Bounds on the spread of a 6a′ hole in PH₂Li

PH₂Li has the mirror plane yz, with z pointing from P to Li and the PH₂ bisector tilted by ω from −z towards +y. It has P–H = 1.44 Å, P–Li = 2.35 Å, ∠HPH = 92° and ω = 89°. Ĥ is the Coulomb Hamiltonian of 8 electrons (12 more are frozen) in 7 orbitals: 6a′² 2a″² 7a′² 8a′² of Hartree–Fock (RHF) in cc-pVDZ, and the span of their 3 most occupied MP2 natural virtuals. Its rounded integrals define a finite-basis problem, not the continuum one. Energies are in eV, with totals counted from E(RHF) = −349.344 Eh. The Fock levels are 6a′ −20.40 (62% on P), 2a″ −12.14 (55% on H), 7a′ −9.61 (73% on P), 8a′ −7.14 (88% on P), 3a″ 9.52 (57% on P), 9a′ 10.85 and 10a′ 13.33. Percentages are uncertified weights of orbitals on sets of like atoms and, below, of vectors in excitations i → a of the RHF determinant (only the largest are listed).

ψ is the lowest of 260 ¹A′ states (in Cs). An electron is suddenly removed from 6a′. Bound the probability F(t) that the ion is left less than t above ψ, from k Lanczos steps on the normalized hole state. Their diagonal and off-diagonal elements a_k and b_k are fixed by its first 2k energy moments (ψ comes from an untimed, verified diagonalization). Bounds are rounded outwards. Widths are taken from the printed bounds; other table entries, intermediate steps and diagnostics use unrounded values.

The 6a′ spin orbital has occupation 0.9981, and its hole spreads over 404 ²A′ states with mean a₁ = 20.454, against Koopmans' 20.40. The variance, b₁² = 4.004², is 34% 2a″ 7a′ → 3a″, 13% 7a′ 8a′ → 10a′ and 12% 8a′² → 9a′. By Cantelli, F(12) ≤ 4.004²/(4.004² + 8.454²) ≈ 0.184 and F(36) ≥ 15.546²/(4.004² + 15.546²) ≈ 0.937.

With a₂ = 26.468 and b₂ = 9.407, the orthonormal polynomials at t = 24 are p₁ = 3.546/4.004 = 0.8856 and p₂ = (−2.468×0.8856 − 4.004)/9.407 = −0.6580. So a line at 24 can hold at most 1/(1 + 0.8856² + 0.6580²) ≈ 0.452. It does so when the Lanczos matrix is extended to 3×3 with the diagonal element 24 − 9.407×0.8856/(−0.6580) ≈ 36.7, which gives the rounded weights 0.5400 at 17.1, 0.4510 at 24 and 0.0090 at 42.5. By the Chebyshev–Markov–Stieltjes inequalities, its weight below t, without and with that line, encloses the true one: F(24) is in [0.539, 0.991]. No gap is needed.

The chain goes on with (a, b) = (39.8, 12.0), (38.7, 18.4), …, and 32 steps take 4 ms. The table bounds F(t), and its last row the most that any cell of a fine partition of the energy axis can hold:
t | k = 1 | k = 2 | k = 4 | k = 8 | k = 16 | k = 32
12 | [0, 0.184] | [0, 0.075] | [0, 0.016] | [0, 0.009] | [0.001, 0.002] | [0.001, 0.002]
16 | [0, 0.448] | [0, 0.346] | [0, 0.280] | [0, 0.186] | [0.001, 0.078] | [0.001, 0.002]
18 | [0, 0.728] | [0, 0.719] | [0.022, 0.654] | [0.091, 0.597] | [0.248, 0.479] | [0.296, 0.317]
20 | [0, 0.988] | [0.048, 0.931] | [0.235, 0.802] | [0.364, 0.702] | [0.441, 0.651] | [0.566, 0.594]
22 | [0.129, 1] | [0.314, 0.973] | [0.401, 0.929] | [0.469, 0.863] | [0.572, 0.725] | [0.599, 0.677]
24 | [0.439, 1] | [0.539, 0.991] | [0.556, 0.986] | [0.601, 0.969] | [0.635, 0.950] | [0.668, 0.927]
28 | [0.780, 1] | [0.780, 1] | [0.857, 0.997] | [0.897, 0.994] | [0.935, 0.987] | [0.948, 0.981]
36 | [0.937, 1] | [0.964, 1] | [0.978, 1] | [0.986, 0.999] | [0.990, 0.997] | [0.992, 0.996]
any one line | ≤ 1 | ≤ 0.90 | ≤ 0.64 | ≤ 0.55 | ≤ 0.36 | ≤ 0.30

Diagonalization (uncertified) finds the main lines 0.30 at 16.53 (49% 8a′² → 9a′), 0.20 at 18.70 (27% 7a′ 8a′ → 9a′), 0.040 at 19.19 (39% 7a′ 8a′ → 9a′) and 0.20 at 23.98 (48% 2a″ 7a′ → 3a″). The widest interval left, at t = 24, is 0.02 eV from the line at 23.98. At k = 16, the moments prove that no state of the ion holds half of the 6a′ hole, so the orbital picture fails for it.

For each hole, the same bounds on F at a window's two ends bound the weight in it:
hole | occupation | a₁ | b₁ | k | heaviest Ritz line | window | weight in it
6a′ | 0.998 | 20.45 | 4.00 | 32 | 0.295 at 16.53 | 15 to 19 | [0.406, 0.582]
2a″ | 0.990 | 12.44 | 3.57 | 32 | 0.960 at 11.76 | 10 to 14 | [0.959, 0.960]
7a′ | 0.986 | 9.97 | 4.07 | 32 | 0.951 at 9.15 | 7 to 11 | [0.951, 0.952]
8a′ | 0.987 | 7.45 | 3.34 | 32 | 0.968 at 6.92 | 5 to 9 | [0.968, 0.969]